The low levels of Li₂H₁₀¹⁵⁺ as a staggered pentagonal dumbbell

Nucleus 1 (charge 3) is at (0,0,0.5); nucleus 2 (charge 3) is at (0,0,−0.5); nuclei 3–7 (charge 1) are at height z = 1, 0.85 from the z axis, at azimuths 0°, 72°, …, 288°; nuclei 8–12 (charge 1) are at height z = −1, 0.85 from the z axis, at azimuths 36°, 108°, …, 324°. They are held fixed. An electron in ℝ³, at distances r₁, …, r₁₂ from them, has H = −½Δ − 3/r₁ − 3/r₂ − 1/r₃ − … − 1/r₁₂ in atomic units. Which levels lie below −8.405, and in what order?

Bounds are rounded outwards (lower ones down, upper ones up). Gaps come from the printed bounds.

The point group D₅d makes the sites within {1,2} and {3–12} equivalent. Its 8 symmetry sectors are named here by a function that belongs to each, about the centroid, (s) being the invariant one and φ the azimuth; (x,y), (xy), (xz) and (xyz) are 2-fold. The second level of (s) is called 2(s). One s orbital on each of the 12 sites spans 2×(s), (x,y), 2×(z), (xy), (xz) and (xyz), and the 36 p orbitals span 3×(s), 4×(x,y), 3×(z), 3×(xy), 4×(xz), 3×(xyz), (sin 5φ) and (z sin 5φ).

The table gives the distances Rᵢⱼ and, from their unrounded values, the potential of the other charges Zⱼ and ⟨H⟩ (rounded up) in each nucleus's own 1s orbital.
site | to 1,2 | to 3–12 | Σ Zⱼ/Rᵢⱼ | 1s energy
1 | 1 | 0.986 (×5), 1.72 (×5) | 11.0 | −15.3
3 | 0.986, 1.72 | 0.999 (×2), 1.62 (×2), 2.07 (×2), 2.43 (×2), 2.62 | 10.2 | −8.95

By Birman–Schwinger, the levels below −(4.1)²/2 are as many as the eigenvalues above 4.1 of Σ ZᵢPᵢₙ/n, where Zᵢ is site i's charge and Pᵢₙ projects on its shell n of Sturmians (hydrogen orbitals with exponent 4.1) in the inner product of −½Δ + 8.405. Past shell N, replacing 1/n by 0 can only lower that count, and by 1/(N+1) only raise it. The larger count is finite once 16/(N+1) < 4.1, from N = 3 on. Interval arithmetic gives these numbers of levels in each sector, and of states in all:
N | (s) | (x,y) | (z) | (xz) | others | states | time
2 | ≥1 | ≥0 | ≥0 | ≥0 | ≥0 | ≥1 | 8 ms
3 | 1–11 | 0–9 | 1–9 | 0–7 | 0–16 | 2–82 | 30 ms
4 | 1–4 | 0–2 | 1–3 | 0–1 | 0–2 | 2–17 | 30 ms
6 | 2–3 | 1 | 1–2 | 1 | 0 | 7–9 | 70 ms
8 | 3 | 1 | 2 | 1 | 0 | 9 | 0.2 s
So exactly 9 states, not counting spin, lie below −8.405.

Moving the exponent from 4.1 until a count changes encloses each level E.
level | N=4 (0.1 s) | N=8 (0.3 s) | N=13 (2.5 s) | functions | last gap/(−E)
1(s) | [−17.6, −13.1] | [−16.18, −15.80] | [−16.069, −15.985] | 588 | 0.5%
2(s) | [−11.6, −6.9] | [−10.31, −10.16] | [−10.279, −10.261] | 588 | 0.2%
3(s) | [−11, −6] | [−9.24, −8.84] | [−9.128, −9.059] | 588 | 0.8%
1(x,y) | [−11.5, −8.3] | [−10.843, −10.766] | [−10.8317, −10.8252] | 983 | 0.06%
1(z) | [−16.8, −10.5] | [−14.59, −14.06] | [−14.44, −14.31] | 588 | 0.9%
2(z) | [−11.5, −5.2] | [−9.45, −8.87] | [−9.306, −9.206] | 588 | 1%
1(xz) | [−10.8, −6.2] | [−9.60, −9.43] | [−9.575, −9.561] | 983 | 0.1%
Of 17 pairs of levels in different sectors, these columns order 3, 15 and 17. N = 13 proves 1(s) < 1(z) < 1(x,y) < 2(s) < 1(xz) < 2(z) < 3(s).

The first excitation, to 1(z), costs between 1.54 and 1.76.

With all lengths times 0.5, N = 13 gives 1(s) in [−26.629, −26.599], 1(z) in [−21.107, −21.074], 1(x,y) in [−16.8142, −16.8103], 2(s) in [−14.545, −14.524], 1(xz) in [−13.0675, −13.0587], 2(z) in [−11.268, −11.220] and 3(s) in [−12.259, −12.245]. So on the way 2(z) crosses 3(s).